Choosing N-representability conditions beyond P, Q and G: 8 electrons in 7 orbitals of cyanamide with its N1–C–N3 angle at 180°

Cyanamide (CH₂N₂, SMILES NC#N, with its heavy atoms numbered from the left), with its N1–C–N3 angle set to 180°. Its heavy atoms lie in the xy plane. Bond lengths in Å: N1–C 1.32; C–N3 1.15. We keep 8 electrons in 7 atom-centred combinations of RHF/6-31G orbitals, and freeze the other 14. They are 1 = sp(N1→C), 2 = sp(C→N1), 3 = p(N1), 4 = p(C), 5 = p(N3), 6 = pz(C), 7 = pz(N3).

H = Σ h_pq E_pq + ½ Σ (pq|rs)(E_pq E_rs − δ_qr E_ps), where E_pq = a_p†a_q + b_p†b_q, and a and b annihilate up and down electrons. Our bounds are for this finite model, defined by these rounded integrals, with h_pq = h_qp, (pq|rs) = (qp|rs) = (rs|pq) and all others zero. Repulsion integrals under 3 were replaced by their mean field. All energies are in millihartree.
h11 = −3760, h22 = −3708, h33 = −3219, h44 = −3362, h55 = −2846, h66 = −3338, h77 = −2859, h12 = −617, h13 = −100, h14 = −17, h15 = 2, h23 = 15, h24 = −19, h25 = 1, h34 = −108, h35 = −16, h45 = −148, h67 = −145
(11|11) = 988, (11|22) = 575, (11|33) = 697, (11|44) = 418, (11|55) = 232, (11|66) = 418, (11|77) = 238, (22|22) = 843, (22|33) = 421, (22|44) = 648, (22|55) = 328, (22|66) = 642, (22|77) = 330, (33|33) = 713, (33|44) = 336, (33|55) = 202, (33|66) = 331, (33|77) = 207, (44|44) = 653, (44|55) = 377, (44|66) = 579, (44|77) = 368, (55|55) = 742, (55|66) = 366, (55|77) = 667, (66|66) = 643, (66|77) = 377, (77|77) = 745
(12|12) = 15, (13|13) = 69, (23|23) = 5, (24|24) = 89, (26|26) = 87, (34|34) = 4, (45|45) = 6, (46|46) = 34, (57|57) = 38, (67|67) = 6
(11|12) = −3, (11|13) = 17, (11|14) = 3, (11|35) = 14, (11|45) = −13, (11|67) = −15, (22|12) = 24, (22|13) = 9, (22|23) = −22, (22|25) = 3, (22|35) = 3, (22|45) = −19, (22|67) = −19, (33|12) = −15, (33|13) = 33, (33|14) = 3, (33|23) = 12, (33|24) = 10, (33|34) = −5, (33|35) = 11, (33|45) = −9, (33|67) = −11, (44|12) = 6, (44|13) = 7, (44|23) = −16, (44|34) = −8, (44|45) = −7, (44|67) = −8, (55|13) = 3, (55|23) = −7, (55|34) = −10, (55|35) = 12, (55|45) = −13, (55|67) = −13, (66|12) = 5, (66|13) = 7, (66|23) = −16, (66|34) = −7, (66|35) = 3, (66|45) = −7, (66|67) = −8, (77|13) = 3, (77|23) = −7, (77|34) = −9, (77|35) = 11, (77|45) = −12, (77|67) = −14
(12|34) = 5, (13|14) = 5, (13|23) = 3, (13|24) = 21, (13|25) = −3, (14|24) = 4, (16|26) = 3, (23|24) = 9, (24|25) = −10, (24|34) = −3, (26|27) = −9, (26|36) = −4, (45|67) = 4, (46|57) = 5

How cheaply can we bound the energy E of the lowest singlet to within 0.3? The variational 2-RDM (two-electron reduced density matrix) lower bound, or bootstrap, is a semidefinite program. Its unknowns are the one- and two-body moments (expectation values), and it minimizes ⟨H⟩ under conditions that the true state meets. The moments that it finds, the minimizer, need not be those of any state. They can be taken real, and averaged over spin rotations and the changes of orbitals' signs that leave H unchanged. We start with the sum rules ⟨N⟩ = 8, ⟨E_pq N⟩ = 8⟨E_pq⟩ and ⟨S²⟩ = 0, and with ⟨O†O⟩ ≥ 0 for every O that removes two electrons (the P condition), adds two (Q) or moves one (G). At each step we try further conditions, going on to larger ones, up to a limit, if none gains much. We shortlist them by their results, and from that list keep the cheapest that meets the target, or else the cheapest that gains at least three quarters as much as the best.

For orbital 1, say, α1 = a1†a1, β1 = b1†b1, α1′ = 1 − α1, n1 = E11, m1 = 2 − n1, q1 = n1 − 1, S1 is its spin, and z1 and s1 project on zero and single occupation. A configuration lists the number of electrons in each orbital. The upper bound comes from a trial state, here the lowest singlet eigenvector, at −16674.543. Its main configurations, with their weights rounded down, are 1121111 18.9%, 2021111 8.0%, 1120211 7.7%, 0221111 6.3%, 1121102 6.1%, 1121120 4.0%. Numbers are computed in floating point unless they are called proved. Proved bounds are rounded outwards. Unproved energies and gains can be off by 1 in their last digit, as we round them so that they add up. Working uses the printed numbers, an expectation value given without working uses the unrounded moments, and a 0 may be a small number rounded.

Step 1. P, Q and G give −16682.826, which leaves a gap of 8.283. We show a few of the moments, rounded, in units of 10⁻⁴. We mostly pick ones that differ a lot from the trial state's, or that a test below depends on.
moment | meaning | trial state | minimizer
q1m3 | excess electrons in sp(N1→C) times holes in p(N1) | 394 | 452
S1·S2 | spin correlation of sp(N1→C) and sp(C→N1) | −4183 | −4255
S1·S6 | spin correlation of sp(N1→C) and pz(C) | −165 | −263
S1·S7 | spin correlation of sp(N1→C) and pz(N3) | 156 | 263
S2·S6 | spin correlation of sp(C→N1) and pz(C) | 156 | 257
E13² | a pair from p(N1) to sp(N1→C) | −134 | −257
E62² | a pair from sp(C→N1) to pz(C) | −63 | −175
Against the trial state, the minimizer changes the terms of H that move no electrons by −14.64. Among the others, it saves most on moving a pair from sp(C→N1) to pz(C) (−0.97), then a pair from p(N1) to sp(N1→C) (−0.85), then an electron from p(N1) to p(C) (−0.81).

Erdahl's T1 condition is ⟨O†O + OO†⟩ ≥ 0 for any sum O of products of three annihilators. The three-body terms cancel. T2 is like T1, but for products of a creator followed by two annihilators. The negative eigenvalues of the whole T1 matrix, over spin orbitals, add up to −1256 in those units, with most weight on products of the orbitals 127 (5%), 126 (5%), 677 (4%) and 123 (4%). Those of T2 add up to −6754, led by 7†12 (2%), 1†12 (2%), 7†56 (2%) and 6†12 (2%).

To find the numbered tests, we scan thousands of simple inequalities at the minimizer, and pick a few that it breaks, favouring short ones with a large estimated gain.

(1) An odd number of electrons in sp(N1→C), sp(C→N1) and p(N1) leaves a net spin. With Y = q1 + q2 − m3 + 1 and T = S1 + S2 + S3, Y + 2Tz is odd, so its square is at least 1, and averaging over rotations gives 3Y² + 4T² ≥ 3.
⟨Y²⟩ = ⟨3 + 2 q1 + 2 q2 − m3 − s1 − s2 + 2 z3 + 2 q1q2 − 2 q1m3 − 2 q2m3⟩ = 30000 + 2(761) + 2(−755) − 1609 − 5675 − 5677 + 2(26) + 2(−4313) − 2(452) − 2(−412) = 8397
⟨T²⟩ = ⟨¾ s1 + ¾ s2 + ¾ s3 + 2 S1·S2 + 2 S1·S3 + 2 S2·S3⟩ = ¾(5675) + ¾(5677) + ¾(1558) + 2(−4255) + 2(23) + 2(−23) = 1172.5
⟨3Y² + 4T² − 3⟩ = 3(8397) + 4(1172.5) − 30000 = −119, which is impossible. The trial state gives 144. Mixing in 119/263 ≈ 45% of the trial state would repair it, so alone it can close at most that much of the gap.

(2) This tests the spins and occupations of sp(N1→C), sp(C→N1) and pz(C) with the T2 operators u = b1†a1a2, v = b4†a2a4 and w = b6†a2a6, writing (u,v) for ⟨u†v + vu†⟩.
(u,u) = ⟨α1β1′α2 + α1′β1α2′⟩ = ⟨½ s1 + ⅔ S1·S2⟩ = ½(5675) + ⅔(−4255) ≈ 0.8
(v,v) = ⟨α2α4β4′ + α2′α4′β4⟩ = ⟨½ s4 + ⅔ S2·S4⟩ = ½(5999) + ⅔(209) ≈ 3139
(w,w) = ⟨α2α6β6′ + α2′α6′β6⟩ = ⟨½ s6 + ⅔ S2·S6⟩ = ½(6293) + ⅔(257) ≈ 3318
(u,v) = ⟨a1†b4†b1a4⟩ = ⟨−⅔ S1·S4⟩ = −⅔(−208) ≈ 139
(u,w) = ⟨a1†b6†b1a6⟩ = ⟨−⅔ S1·S6⟩ = −⅔(−263) ≈ 175
(v,w) = ⟨−a4†b6†b4a6⟩ = ⟨⅔ S4·S6⟩ = ⅔(246) = 164
For O = 20u − v − w, (O,O) = 400(0.8) + 3139 + 3318 − 40(139) − 40(175) + 2(164) = −5455, which is impossible. The trial state gives 3091. So alone it can close at most 5455/8546 ≈ 64% of the gap.

T2′ extends T2 by letting each of its two squares add its own single annihilators, on any of the same orbitals, to O. Braces limit O to some orbitals. Three sets in braces give the orbitals for each of O's three factors. Doublet or quartet limits O to that spin. We can ask that a few orbitals have a positive reduced density matrix, with only the electron numbers and spins that the other orbitals can complete. Its higher moments are new unknowns, shared with any other condition on those orbitals.
A condition's cost is its number of Lagrange multipliers: one for an equation or inequality, and r(r + 1)/2 for each spin block with r rows, which makes 3724 for P, Q and G. Its least eigenvalue is that of its matrix at the current minimizer, in the moments' units, with a row for each distinct product of operators. Its gain is the rise in the bound when we add it and solve again. A density matrix has a row for each allowed state. Higher moments are chosen to make the least eigenvalue as large as possible, even where kept conditions share them.
To search for good orbitals for a type of condition, we estimate the gains of many choices, solve with up to three of the most promising, and list the best. Other candidates may just take the orbitals of a numbered test. In all we solve with 15 conditions, and list 9.
condition | cost | least eigenvalue | gain
(2) alone | 1 | – | 0.809
(1) alone | 1 | – | 0.109
density matrix of {1,2,3} | 105 | −1.3 | 0.961
T1 on {2,7}{1,2,6}{1,6,7} | 181 | −36 | 1.106
T2 on {1,4,6}†{2}{1,4,6} | 216 | −14 | 0.960
T1 on {1,2,6,7} | 220 | −38 | 1.135
T2′ on {1,5,6,7}†{2}{1,2,7} | 501 | −28 | 0.938
doublet T1 on {1,2,7}{1,2,7}{2,3,4,6} | 561 | −38 | 1.341
T2 on {1,2,6,7}†{1,2}{1,2,7} | 606 | −42 | 1.432
We keep T1 on {2,7}{1,2,6}{1,6,7}, and the gap falls to 7.177.

Step 2.
moment | meaning | trial state | minimizer
S1·S2 | spin correlation of sp(N1→C) and sp(C→N1) | −4183 | −4217
S1·S6 | spin correlation of sp(N1→C) and pz(C) | −165 | −264
S2·S7 | spin correlation of sp(C→N1) and pz(N3) | −165 | −267
E13² | a pair from p(N1) to sp(N1→C) | −134 | −284
E62² | a pair from sp(C→N1) to pz(C) | −63 | −178

The negative eigenvalues of T1 add up to −1067, led by 145 (6%), 123 (5%), 245 (5%) and 445 (4%). Those of T2 add up to −6264, led by 3†45 (3%), 7†56 (2%), 5†45 (2%) and 4†56 (2%).

(3) An odd number of electrons in sp(N1→C), sp(C→N1) and pz(N3) leaves a net spin. With Y = q1 + q2 − q7 and T = S1 + S2 + S7, Y + 2Tz is odd, so 3Y² + 4T² ≥ 3.
⟨Y²⟩ = ⟨3 − s1 − s2 − s7 + 2 q1q2 − 2 q1q7 − 2 q2q7⟩ = 30000 − 5630 − 5632 − 6270 + 2(−4348) − 2(−102) − 2(123) = 3730
⟨T²⟩ = ⟨¾ s1 + ¾ s2 + ¾ s7 + 2 S1·S2 + 2 S1·S7 + 2 S2·S7⟩ = ¾(5630) + ¾(5632) + ¾(6270) + 2(−4217) + 2(252) + 2(−267) = 4685
⟨3Y² + 4T² − 3⟩ = 3(3730) + 4(4685) − 30000 = −70, which is impossible. The trial state gives 138. So alone it can close at most 70/208 ≈ 34% of the gap.

(4) This tests the spins and occupations of sp(N1→C), sp(C→N1) and pz(C) with the T2 operators u = b1†a1a2, v = b5†a2a5 and w = b6†a2a6.
(u,u) = ⟨α1β1′α2 + α1′β1α2′⟩ = ⟨½ s1 + ⅔ S1·S2⟩ = ½(5630) + ⅔(−4217) ≈ 3.7
(v,v) = ⟨α2α5β5′ + α2′α5′β5⟩ = ⟨½ s5 + ⅔ S2·S5⟩ = ½(5968) + ⅔(−162) = 2876
(w,w) = ⟨α2α6β6′ + α2′α6′β6⟩ = ⟨½ s6 + ⅔ S2·S6⟩ = ½(6274) + ⅔(249) = 3303
(u,v) = ⟨a1†b5†b1a5⟩ = ⟨−⅔ S1·S5⟩ = −⅔(171) = −114
(u,w) = ⟨a1†b6†b1a6⟩ = ⟨−⅔ S1·S6⟩ = −⅔(−264) = 176
(v,w) = ⟨−a5†b6†b5a6⟩ = ⟨⅔ S5·S6⟩ = ⅔(−281) ≈ −187
For O = 20u + v − w, (O,O) = 400(3.7) + 2876 + 3303 + 40(−114) − 40(176) − 2(−187) = −3567, which is impossible. The trial state gives 3746. So alone it can close at most 3567/7313 ≈ 49% of the gap.

The stability condition is ⟨[O†, [H, O]]⟩ ≥ 0 for every combination O of the E_pq, which keeps N and S and so can't lower the energy.
We solve with 19 conditions, and list 11.
condition | cost | least eigenvalue | gain
(4) alone | 1 | – | 0.286
(3) alone | 1 | – | 0.050
density matrix of {1,2,7} | 105 | −1.4 | 0.593
T2′ on {3,4}†{5}{3,4} | 115 | −22 | 0.165
T1 on {2}{1,2,3,4}{1,2,3,5} | 192 | −16 | 0.738
T2 on {1,5,6}†{2}{1,5,6} | 216 | −9.6 | 0.401
T2 on {1,6,7}†{1,2}{2,6} | 276 | −16 | 0.438
quartet T2 on {1,2,6,7} | 300 | −16 | 0.705
T2 on {1,2,6,7}†{1,2}{1,2,7} | 606 | −20 | 0.504
doublet T1 on {1,2,4}{1,2,3,5}{1,2,4,5} | 630 | −33 | 1.519
stability condition | 1225 | – | 0.000
We keep doublet T1 on {1,2,4}{1,2,3,5}{1,2,4,5}, and the gap falls to 5.658.

Step 3.
moment | meaning | trial state | minimizer
S1·S6 | spin correlation of sp(N1→C) and pz(C) | −165 | −251
S2·S7 | spin correlation of sp(C→N1) and pz(N3) | −165 | −252
E43 | an electron from p(N1) to p(C) | 3934 | 3973
E62² | a pair from sp(C→N1) to pz(C) | −63 | −138
E71E62 | electrons from sp(N1→C) to pz(N3) and from sp(C→N1) to pz(C) | 80 | 144

The negative eigenvalues of T1 add up to −615, led by 667 (5%), 677 (4%), 477 (4%) and 467 (4%). Those of T2 add up to −3706, led by 4†56 (2%), 5†47 (2%), 7†56 (2%) and 6†47 (2%).

(5) This tests the amplitude for moving two electrons from sp(C→N1) and pz(C) to sp(N1→C) and pz(N3) with the T2 operators u = b7†a1a2, v = b7†a6a7, w = b1†a1a6 and x = b2†a1a7.
(u,u) = ⟨α1α2β7′ + α1′α2′β7⟩ = ⟨¼ + ¼ q1q2 − ¼ q1q7 − ¼ q2q7 + ⅓ S1·S2 + ⅓ S1·S7 + ⅓ S2·S7⟩ = 3
(v,v) = ⟨α6α7β7′ + α6′α7′β7⟩ = ⟨½ s7 + ⅔ S6·S7⟩ = 24
(w,w) = ⟨α1β1′α6 + α1′β1α6′⟩ = ⟨½ s1 + ⅔ S1·S6⟩ = 2639
(x,x) = ⟨α1β2′α7 + α1′β2α7′⟩ = ⟨¼ − ¼ q1q2 + ¼ q1q7 − ¼ q2q7 + ⅓ S1·S2 + ⅓ S1·S7 + ⅓ S2·S7⟩ = 2119
(u,v) = ⟨a6†a7†a2a1⟩ = ⟨⅙ E61E72 − ⅙ E71E62⟩ = 3
(u,w) = ⟨−a6†b7†b1a2⟩ = ⟨−⅙ E61E72 − ⅓ E71E62⟩ = −75
(u,x) = ⟨−a7†b7†b2a2⟩ = ⟨−½ E72²⟩ = 24
(v,w) = ⟨a1†b7†b1a7⟩ = ⟨−⅔ S1·S7⟩ = −159
(v,x) = ⟨−a1†b7†b2a6⟩ = ⟨−⅙ E12E76 − ⅓ E72E16⟩ = 103
(w,x) = ⟨−a7†b1†b2a6⟩ = ⟨−⅓ E12E76 − ⅙ E72E16⟩ = −2194
For O = 7u + 2v + w + x, (O,O) = 49(3) + 4(24) + 2639 + 2119 + 28(3) + 14(−75) + 14(24) + 4(−159) + 4(103) + 2(−2194) = −241, which is impossible. The trial state gives 422. So alone it can close at most 241/663 ≈ 36% of the gap.

We solve with 41 conditions, and list 12. From a long list like this one we also drop some at random, but never the best of all.
condition | cost | least eigenvalue | gain
(5) alone | 1 | – | 0.037
(5) with any coefficients | 10 | −5.5 | 0.051
T1 on {2}{1,2,3,4}{1,2,3,5} | 192 | −4.1 | 0.022
T2′ on {1,2,6} | 606 | −5.6 | 0.028
doublet T1 on {5,6,7}{3,4,5,7}{4,5,6,7} | 630 | −25 | 0.605
T1 on {3,4,5,6,7} | 875 | −27 | 0.724
T2 on {3,4,5}†{4,5,6,7}{4,5,6,7} | 1347 | −13 | 0.101
T2′ on {1,2,6,7}†{1,2}{2,6,7} | 1588 | −16 | 0.295
T1 on {2,3,4,5,6,7} | 2695 | −30 | 0.883
quartet T2 on {2,3,4,5,6,7} | 4095 | −26 | 1.011
all of T1 | 6958 | −38 | 2.331
quartet T2 on {1,2,4,5,6,7}†{1,2,4,5,6}{2,3,4,5,6,7} | 7260 | −26 | 1.971
The last addition has cut the gain of T1 on {2}{1,2,3,4}{1,2,3,5} from 0.738 to 0.022. We keep all of T1, and the gap falls to 3.327.

Step 4.
moment | meaning | trial state | minimizer
S1·S6 | spin correlation of sp(N1→C) and pz(C) | −165 | −215
S2·S6 | spin correlation of sp(C→N1) and pz(C) | 156 | 205
S2·S7 | spin correlation of sp(C→N1) and pz(N3) | −165 | −215
E43 | an electron from p(N1) to p(C) | 3934 | 3943
E62² | a pair from sp(C→N1) to pz(C) | −63 | −91
Against the trial state, the minimizer changes the terms of H that move no electrons by −7.67. Among the others, it saves most on moving an electron from p(N1) to p(C) (−0.25), then a pair from sp(C→N1) to pz(C) (−0.24), then a pair from p(N1) to sp(N1→C) (−0.19).

The negative eigenvalues of T2 add up to −617, led by 7†67 (4%), 6†67 (4%), 1†12 (3%) and 2†12 (3%).

We solve with 9 conditions, and list 7.
condition | cost | least eigenvalue | gain
quartet T2 on {1,2,3,4,6,7} | 4095 | −4.4 | 0.209
quartet T2 on {1,2,4,5,6,7}†{1,2,4,5,6}{2,3,4,5,6,7} | 7260 | −5.0 | 0.323
quartet T2 on {1,2,3,4,6,7}†{1,3,4,5,6,7}{2,3,4,5,6,7} | 8001 | −5.2 | 0.424
T2 on {1,2,3,4,5} | 9150 | −6.5 | 0.161
T2 on {1,2,3,4,5,6,7}†{1,2}{1,2,3,4,5,6,7} | 17199 | −8.5 | 0.585
T2′ on {1,2,4,5,6,7} | 30201 | −23 | 1.802
all of T2 | 69874 | −22 | 2.497
We keep all of T2, and the gap falls to 0.830.

We stop here, as the conditions have grown too costly.

These four additions cost 77643, and fall short of the target. Leaving out each addition in turn would lose 0.000, 0.000, 0.002 and 2.497. For comparison, P, Q and G would leave 3.327 with all of T1 at a cost of 6958, or 0.832 with all of T2′ at a cost of 74781.

For the conditions that we kept, the Lagrange multipliers write H as a constant plus terms with nonnegative expectation values (a sum-of-squares certificate, too long to print). Rounding them and the trial state, checking in exact arithmetic and rounding the result outwards proves −16675.373 ≤ E ≤ −16674.542.
Evaluating the certificate in the trial state shows where the remaining gap is, rounded so as to add up: 0.002 in P, 0.003 in Q, 0.492 in G, 0.009 in all of T1 and 0.324 in all of T2. The other conditions have under 0.001 each.